Anticommuting sets for the transverse-field Ising model on a graph of seven sites and eight bonds

Each site has a spin ½ with Pauli matrices X, Y, Z, and a string is a product of these. Enclose the lowest eigenvalue E₀ of
  (a) H = −Z₁Z₂ − Z₁Z₃ − Z₂Z₄ − Z₃Z₄ − Z₄Z₅ − Z₅Z₆ − Z₅Z₇ − Z₆Z₇ − X₁ − X₂ − X₃ − X₄ − X₅ − X₆ − X₇
  (b) H = −2Z₁Z₂ − 2Z₁Z₃ − 3Z₂Z₄ − 3Z₃Z₄ − Z₄Z₅ − 3Z₅Z₆ − 3Z₅Z₇ − 3Z₆Z₇ − X₁ − X₂ − X₃ − 5X₄ − X₅ − 5X₆ − 5X₇

Bounds are rounded outwards (lower ones down, upper ones up). Percentages come from the rounded numbers as printed.

(a) Giving each term its own lowest eigenvalue, E₀ ≥ −15. These terms anticommute:
  Z₁Z₂ with X₁, X₂
  Z₁Z₃ with X₁, X₃
  Z₂Z₄ with X₂, X₄
  Z₃Z₄ with X₃, X₄
  Z₄Z₅ with X₄, X₅
  Z₅Z₆ with X₅, X₆
  Z₅Z₇ with X₅, X₇
  Z₆Z₇ with X₆, X₇
A sum Σ aP of mutually anticommuting strings squares to Σ a², so it is at least −√(Σ a²). Splitting the terms into such groups,
  −X₁ − Z₁Z₂ ≥ −√(1 + 1) = −√2
  −X₂ − Z₂Z₄ ≥ −√(1 + 1) = −√2
  −X₃ − Z₁Z₃ ≥ −√(1 + 1) = −√2
  −X₄ − Z₃Z₄ ≥ −√(1 + 1) = −√2
  −X₅ − Z₄Z₅ ≥ −√(1 + 1) = −√2
  −X₆ − Z₅Z₆ ≥ −√(1 + 1) = −√2
  −X₇ − Z₅Z₇ ≥ −√(1 + 1) = −√2
  −Z₆Z₇ ≥ −1
and E₀ ≥ −1 − 7√2 ≥ −10.8995.

Putting a = ⟨P⟩ gives Σ⟨P⟩² ≤ 1 on any such set. These inequalities can be added with weights, even where the sets overlap. The weighted sets
  2 × {Z₁Z₂, X₁}
  4 × {Z₁Z₂, X₂}
  5 × {Z₁Z₃, X₁}
  1 × {Z₁Z₃, X₃}
  3 × {Z₂Z₄, X₂}
  3 × {Z₂Z₄, X₄}
  6 × {Z₃Z₄, X₃}
  3 × {Z₄Z₅, X₄}
  3 × {Z₄Z₅, X₅}
  4 × {Z₅Z₆, X₅}
  2 × {Z₅Z₆, X₆}
  6 × {Z₅Z₇, X₇}
  5 × {Z₆Z₇, X₆}
  1 × {Z₆Z₇, X₇}
add up to 6⟨Z₁Z₂⟩² + 6⟨Z₁Z₃⟩² + 6⟨Z₂Z₄⟩² + 6⟨Z₃Z₄⟩² + 6⟨Z₄Z₅⟩² + 6⟨Z₅Z₆⟩² + 6⟨Z₅Z₇⟩² + 6⟨Z₆Z₇⟩² + 7⟨X₁⟩² + 7⟨X₂⟩² + 7⟨X₃⟩² + 6⟨X₄⟩² + 7⟨X₅⟩² + 7⟨X₆⟩² + 7⟨X₇⟩² ≤ 48. By Cauchy–Schwarz, with each squared coupling divided by its coefficient in that sum,
  ⟨H⟩² ≤ 48·(1/6 + 1/6 + 1/6 + 1/6 + 1/6 + 1/6 + 1/6 + 1/6 + 1/7 + 1/7 + 1/7 + 1/6 + 1/7 + 1/7 + 1/7) = 792/7,
so E₀ ≥ −10.6369.

For an upper bound, take these blocks side by side (unnormalized, with Z = 1 on ↑):
  4|↑⟩ + |↓⟩ on site 1, with ⟨X₁⟩ = 8/17, ⟨Z₁⟩ = 15/17
  4|↑⟩ + |↓⟩ on site 2, with ⟨X₂⟩ = 8/17, ⟨Z₂⟩ = 15/17
  4|↑⟩ + |↓⟩ on site 3, with ⟨X₃⟩ = 8/17, ⟨Z₃⟩ = 15/17
  5|↑⟩ + |↓⟩ on site 4, with ⟨X₄⟩ = 5/13, ⟨Z₄⟩ = 12/13
  5|↑⟩ + |↓⟩ on site 5, with ⟨X₅⟩ = 5/13, ⟨Z₅⟩ = 12/13
  4|↑⟩ + |↓⟩ on site 6, with ⟨X₆⟩ = 8/17, ⟨Z₆⟩ = 15/17
  4|↑⟩ + |↓⟩ on site 7, with ⟨X₇⟩ = 8/17, ⟨Z₇⟩ = 15/17
A term's mean is the product of its parts' means in the blocks. This gives ⟨H⟩ = −(15/17)·(15/17) − (15/17)·(15/17) − (15/17)·(12/13) − (15/17)·(12/13) − (12/13)·(12/13) − (12/13)·(15/17) − (12/13)·(15/17) − (15/17)·(15/17) − 8/17 − 8/17 − 8/17 − 5/13 − 5/13 − 8/17 − 8/17 ≤ −9.5678.

Hence −10.6369 ≤ E₀ ≤ −9.5678, a gap of 11% of the trial energy's depth below the spectrum's mean (at 0). Numerically (uncertified) E₀ ≈ −9.7195, so the lower bound has 86% of the slack. In the numerical ground state the sets have Σ⟨P⟩² ≈ 0.85, 0.83, 0.85, 0.83, 0.89, 0.77, 0.89, 0.80, 0.80, 0.79, 0.91, 0.91, 0.86, 0.86. Equality in the bound would need, among other things, ⟨X₄⟩ ≈ 0.75, ⟨X₅⟩ ≈ 0.64 and ⟨X₆⟩ ≈ 0.64, where that state has 0.45, 0.46 and 0.57.

(b) Term by term, E₀ ≥ −39. Grouping the terms,
  −X₁ − 2Z₁Z₂ ≥ −√(1 + 4) = −√5
  −X₂ − 3Z₂Z₄ ≥ −√(1 + 9) = −√10
  −X₃ − 2Z₁Z₃ ≥ −√(1 + 4) = −√5
  −5X₄ − 3Z₃Z₄ ≥ −√(25 + 9) = −√34
  −X₅ − 3Z₅Z₆ ≥ −√(1 + 9) = −√10
  −5X₆ − 3Z₆Z₇ ≥ −√(25 + 9) = −√34
  −5X₇ − 3Z₅Z₇ ≥ −√(25 + 9) = −√34
  −Z₄Z₅ ≥ −1
and E₀ ≥ −1 − 2√5 − 2√10 − 3√34 ≥ −29.2896.

The weighted sets
  1 × {Z₁Z₂, X₁}
  2 × {Z₁Z₂, X₂}
  1 × {Z₁Z₃, X₁}
  2 × {Z₁Z₃, X₃}
  5 × {Z₂Z₄, X₄}
  5 × {Z₃Z₄, X₄}
  2 × {Z₄Z₅, X₅}
  6 × {Z₅Z₆, X₆}
  6 × {Z₅Z₇, X₇}
  3 × {Z₆Z₇, X₆}
  3 × {Z₆Z₇, X₇}
add up to 3⟨Z₁Z₂⟩² + 3⟨Z₁Z₃⟩² + 5⟨Z₂Z₄⟩² + 5⟨Z₃Z₄⟩² + 2⟨Z₄Z₅⟩² + 6⟨Z₅Z₆⟩² + 6⟨Z₅Z₇⟩² + 6⟨Z₆Z₇⟩² + 2⟨X₁⟩² + 2⟨X₂⟩² + 2⟨X₃⟩² + 10⟨X₄⟩² + 2⟨X₅⟩² + 9⟨X₆⟩² + 9⟨X₇⟩² ≤ 36. By Cauchy–Schwarz,
  ⟨H⟩² ≤ 36·(4/3 + 4/3 + 9/5 + 9/5 + 1/2 + 9/6 + 9/6 + 9/6 + 1/2 + 1/2 + 1/2 + 25/10 + 1/2 + 25/9 + 25/9) = 3838/5,
so E₀ ≥ −27.7056.

For an upper bound, take these blocks side by side:
  7|↑↑⟩ + |↑↓⟩ + |↓↑⟩ on sites 1 and 2, with ⟨X₁⟩ = ⟨X₂⟩ = 14/51, ⟨Z₁⟩ = ⟨Z₂⟩ = 49/51, ⟨Z₁Z₂⟩ = 47/51
  3|↑↑⟩ + |↑↓⟩ on sites 3 and 4, with ⟨X₃⟩ = 0, ⟨Z₃⟩ = 1, ⟨X₄⟩ = 3/5, ⟨Z₄⟩ = ⟨Z₃Z₄⟩ = 4/5
  7|↑↑↑⟩ + 3|↑↑↓⟩ + 3|↑↓↑⟩ + 2|↑↓↓⟩ + |↓↑↑⟩ + |↓↑↓⟩ + |↓↓↑⟩ + 2|↓↓↓⟩ on sites 5, 6 and 7, with ⟨X₅⟩ = 17/39, ⟨Z₅⟩ = 32/39, ⟨X₆⟩ = ⟨X₇⟩ = 10/13, ⟨Z₅Z₆⟩ = ⟨Z₅Z₇⟩ = 8/13, ⟨Z₆Z₇⟩ = 19/39
This gives ⟨H⟩ = −2·(47/51) − 2·(49/51) − 3·(49/51)·(4/5) − 3·(4/5) − (4/5)·(32/39) − 3·(8/13) − 3·(8/13) − 3·(19/39) − 14/51 − 14/51 − 5·(3/5) − 17/39 − 5·(10/13) − 5·(10/13) ≤ −25.9580.

Hence −27.7056 ≤ E₀ ≤ −25.9580, a gap of 6.7% of the trial energy's depth below the spectrum's mean (at 0). Numerically E₀ ≈ −26.1888, so the lower bound has 87% of the slack. In the ground state the sets have Σ⟨P⟩² ≈ 0.94, 0.93, 0.94, 0.93, 0.96, 0.96, 0.60, 0.97, 0.97, 0.83, 0.83. Equality in the bound would need, among other things, ⟨Z₆Z₇⟩ ≈ 0.65, ⟨X₂⟩ ≈ 0.65 and ⟨X₃⟩ ≈ 0.65, where that state has 0.52, 0.30 and 0.30.